Weighted clusters for the spin-1/2 Heisenberg model in a field on a planar tiling (3.5.3.5; 3.5.4.5; 4.5.4.5), J = (1, 1, 0.2), h = 0.4

Spins 1/2 sit on an infinite planar tiling with the polygons (3.5.3.5; 3.5.4.5; 4.5.4.5) around its vertices. Its 2D cell has five sites (A1, A2, B1, B2, C), and B2(1,0) is B2 shifted by (1,0) cells. Each cell's ten bonds form three symmetry classes:
class 1, J₁ = 1: A1–B1, A1–B2(1,0), A2–B1, A2–B2 (making chains)
class 2, J₂ = 1: B1–B2, B1–B2(1,0) (making chains)
class 3, J₃ = 0.2: A1–C(0,−1), A1–C(1,−1), A2–C, A2–C(−1,0) (making one-dimensional strands)
H = Σ J Sᵢ·Sⱼ − h Σ Sᶻᵢ counts each bond once, with h = 0.4 and ħ = 1. Bound the ground-state energy per site, e.

Bounds are rounded outwards (lower ones down, upper ones up), and the levels in the term-by-term sum down; a tiny safety margin can shift even round values. Unless stated otherwise, gaps and percentages come from the printed numbers.

Let c₁, c₂, c₃ be the means of ⟨S·S⟩ over each class and m(A), m(B), m(C) those of ⟨Sᶻ⟩ over each letter's sites. Then e = 0.8 c₁ + 0.4 c₂ + 0.16 c₃ − 0.16 m(A) − 0.16 m(B) − 0.08 m(C). Let each bond take the field (1/6)|J| from an A site, 0.1 |J| from a B site and 0.5 |J| from a C site. One bond splits by its total Sᶻ, with levels −0.25 ± √(0.5² + (1/30)²), 7/60, 23/60 in class 1; −0.75, 0.25, 0.15, 0.35 in class 2; −0.05 ± √(1/90), −1/60, 7/60 in class 3. Term by term, e ≥ −(4/5) × 0.7512 − (2/5) × 0.75 − (4/5) × 0.1555 > −1.0254.

Any state bounds e from above. These repeat a unit along the given cell vectors, perhaps with commuting or disjoint gates on top, so that interval arithmetic can evaluate them on the infinite lattice.
optimized unit | repeated by | e ≤
five unentangled spins | (1,0) (0,1) | −0.2179
five spins with 10 commuting gates exp(−iθSᶻSᶻ), one a bond, in local axes | (1,0) (0,1) | −0.3466
one 15-site cluster | (2,−1) (1,1) | −0.3491
one 15-site cluster joined by two 4-site and one 3-site gate | (3,0) (1,−1) | −0.3511

For Anderson's cluster bound, spread one cell's total couplings, 4 for c₁, 2 for c₂, 0.8 for c₃, −0.8 for m(A), −0.8 for m(B) and −0.4 for m(C), over the matching terms in a cluster, to make an operator W. Averaged over its symmetry copies, ⟨W⟩ = 5e in the ground state, so e ≥ λ/5 for its lowest eigenvalue λ. The weights can be tuned, and other terms added with weights that cancel over equivalent places, since neither changes that average. These are six of 50 clusters tried with tuned weights, each the best trade-off of bound and simplicity in its size range, except V, picked as a weaker contrast:
I, a class-1 bond with four of its five neighbours: A1, B1, B2(1,0), B2, A2, C(0,−1)
II, A1 with two of its four neighbours and five further sites: A1, B1, B2(1,0), A2, A2(1,0), C, B2, B1(1,0)
III, A1 with its four neighbours and five further sites: A1, B1, B2(1,0), A2, A2(1,0), C, C(0,−1), C(1,−1), B2, B1(1,0)
IV, A1 with its four neighbours and seven further sites: A1, B1, B2(1,0), A2, A2(1,0), C, C(0,−1), C(1,−1), B2, B1(1,0), A1(1,0), A1(−1,0)
V, a class-3 square with its eight neighbours: A1, C(0,−1), A2(1,−1), C(1,−1), B1, B2(1,0), B1(1,−1), B2(1,−1), A1(1,0), A1(−1,0), A2(0,−1), A2(2,−1)
VI, A1 with its four neighbours and nine further sites: A1, B1, B2(1,0), A2, A2(1,0), C, C(0,−1), C(1,−1), B2, B1(1,0), A1(1,0), A1(−1,0), B1(−1,0), B2(2,0)

The table has certified lower bounds on e, with the number of free weights in brackets. The gap is from a row's best bound to the best trial state's energy, relative to that energy's magnitude, 0.3511.
cluster | sites | bonds by class | equal weights | tuned weights | added pair terms | added three-site terms | gap | seconds
I | 6 | 4+2+1 | −0.4215 | −0.3889 (7) | −0.3835 (19) | −0.3792 (43) | 8.0% | 0.2
II | 8 | 6+3+2 | −0.3884 | −0.3702 (5) | −0.3691 (13) | −0.3666 (31) | 4.4% | 0.7
III | 10 | 6+3+4 | −0.3792 | −0.3645 (7) | −0.3633 (25) | −0.3606 (92) | 2.7% | 11
IV | 12 | 8+3+6 | −0.4093 | −0.3629 (10) | −0.3615 (42) | not run | 3.0% | 5
V | 12 | 4+2+8 | −0.4270 | −0.4015 (2) | −0.4014 (6) | −0.4013 (15) | 14% | 3
VI | 14 | 10+5+6 | −0.3703 | −0.3612 (13) | −0.3602 (63) | not run | 2.6% | 37
On VI, tuned weights close 47% of the gap from −0.3703 and added pair terms 5.2%. The 10 sites of III beat the 12 of V by 0.0407.

Number the sites of IV from 1 to 12. Each row's terms share its weight evenly.
for | terms | equal weight | mean in a ground state of that W | tuned weight
c₁ | 1–2, 1–3 | 1 | −0.249 | 1.93
c₁ | 2–4, 3–5 | 1 | −0.534 | 1.15
c₁ | 4–9, 5–10 | 1 | −0.028 | 0.84
c₁ | 9–12, 10–11 | 1 | −0.690 | 0.08
c₂ | 2–3 | 2/3 | −0.127 | 0.96
c₂ | 2–9, 3–10 | 4/3 | −0.106 | 1.04
c₃ | 1–7, 1–8 | 4/15 | −0.319 | 0.42
c₃ | 4–6, 5–6 | 4/15 | −0.225 | 0.29
c₃ | 7–12, 8–11 | 4/15 | −0.121 | 0.09
m(A) | 1 | −0.16 | −0.180 | −0.4
m(A) | 4, 5 | −0.32 | −0.107 | −0.33
m(A) | 11, 12 | −0.32 | −0.058 | −0.07
m(B) | 2, 3 | −0.4 | 0.097 | −0.63
m(B) | 9, 10 | −0.4 | 0.072 | −0.17
m(C) | 6 | −2/15 | 0.377 | −0.18
m(C) | 7, 8 | −4/15 | 0.398 | −0.22
Equal weights let c₁ be −0.690 on 9–12 but −0.028 on the equivalent 4–9. Tuning gives these two terms the weights 0.040 and 0.42, and both means become −0.376 in a mixture of the tuned W's lowest states. For total Sᶻ = −1, 0, 1, 2, 3, W's lowest levels are −1.6648, −1.7601, −1.8148, −1.8143, −1.7943, and no other sector goes below the least of them. With these rounded weights, interval Cholesky factorization proves W ≥ −1.8149, so e ≥ −0.3630. The table's −0.3629 comes from a separate certificate, with the weights tuned to seven decimals.

That optimum still tells apart operators that the lattice makes equivalent. Added terms equalize the sets (a), (b) and (c) in turn, each the best of up to four tried, using six of the 32 further free weights.
set | added terms | mean just before its turn | weight
(a) | SˣSˣ + SʸSʸ on 1–9, 1–10 | −0.041 | −0.117
(a) | SˣSˣ + SʸSʸ on 2–5, 3–4 | −0.014 | 0.02
(a) | SˣSˣ + SʸSʸ on 2–12, 3–11 | 0.007 | 0.097
(b) | Sᶻ₂Sᶻ₆, Sᶻ₃Sᶻ₆ | 0.070 | −0.085
(b) | Sᶻ₂Sᶻ₇, Sᶻ₃Sᶻ₈ | 0.078 | 0.108
(b) | Sᶻ₇Sᶻ₉, Sᶻ₈Sᶻ₁₀ | 0.065 | −0.023
(c) | SˣSˣ + SʸSʸ on 1–7, 1–8 | −0.131 | 0.035
(c) | SˣSˣ + SʸSʸ on 4–6, 5–6 | −0.126 | 0.186
(c) | SˣSˣ + SʸSʸ on 7–12, 8–11 | −0.136 | −0.221
The 16 earlier weights are now 1.989, 1.15, 0.801, 0.06, 0.976, 1.024, 0.414, 0.106, 0.28, −0.394, −0.252, −0.154, −0.664, −0.136, −0.124, −0.276. With this rounding, W ≥ −1.8101, so e ≥ −0.3621, a gain of 0.0009. With unrounded weights, the three steps bring 59.5%, 18.4% and 22.1% of the gain. The table's −0.3615 comes from a separate certificate, with all 42 free weights tuned to seven decimals.

The best lower bound is the table's entry for VI with added pair terms, whose certificate isn't printed. So −0.3602 ≤ e ≤ −0.3511, which is 0.1332 to 0.1423 below the unentangled state's −0.2179. Diagonalizing 10 sites with periods (2,0) (1,−1) gives an uncertified −0.3587.
uncertified mean | optimum of cluster VI | best trial state | difference × coefficient in e
c₁ | −0.3914 | −0.4038 | −0.0099
c₂ | 0.0684 | 0.0854 | 0.0068
c₃ | −0.1970 | −0.1394 | 0.0092
m(A) | −0.1273 | −0.1836 | 0.0090
m(B) | 0.1782 | 0.1947 | −0.0026
m(C) | 0.4337 | 0.4778 | −0.0035
The last column adds up to 0.0090, which differs from cluster VI's gap of 0.0091 owing to rounding.

Retuning cluster IV, without added terms, at other values of h gives these bounds, beside some of its uncertified means:
h | e ≥ | m(A) | m(B) | m(C)
0 | −0.3353 | 0.0003 | 0.0001 | 0.00
0.2 | −0.3432 | −0.08 | 0.11 | 0.32
0.6 | −0.3886 | −0.001 | 0.16 | 0.45
0.8 | −0.4259 | 0.35 | 0.02 | 0.48
1.2 | −0.5416 | 0.46 | 0.04 | 0.50
Used as a trial state at another h, the original ground state has energy e + (−0.4 m(A) − 0.4 m(B) − 0.2 m(C))(h − 0.4), which can't be below that row's bound. Since e ≤ −0.3511, h = 0.8 gives 0.4 m(A) + 0.4 m(B) + 0.2 m(C) ≤ (−0.4259 + 0.3511)/(−0.4) ≤ 0.187 and h = 0 gives 0.4 m(A) + 0.4 m(B) + 0.2 m(C) ≥ (−0.3353 + 0.3511)/0.4 ≥ 0.039.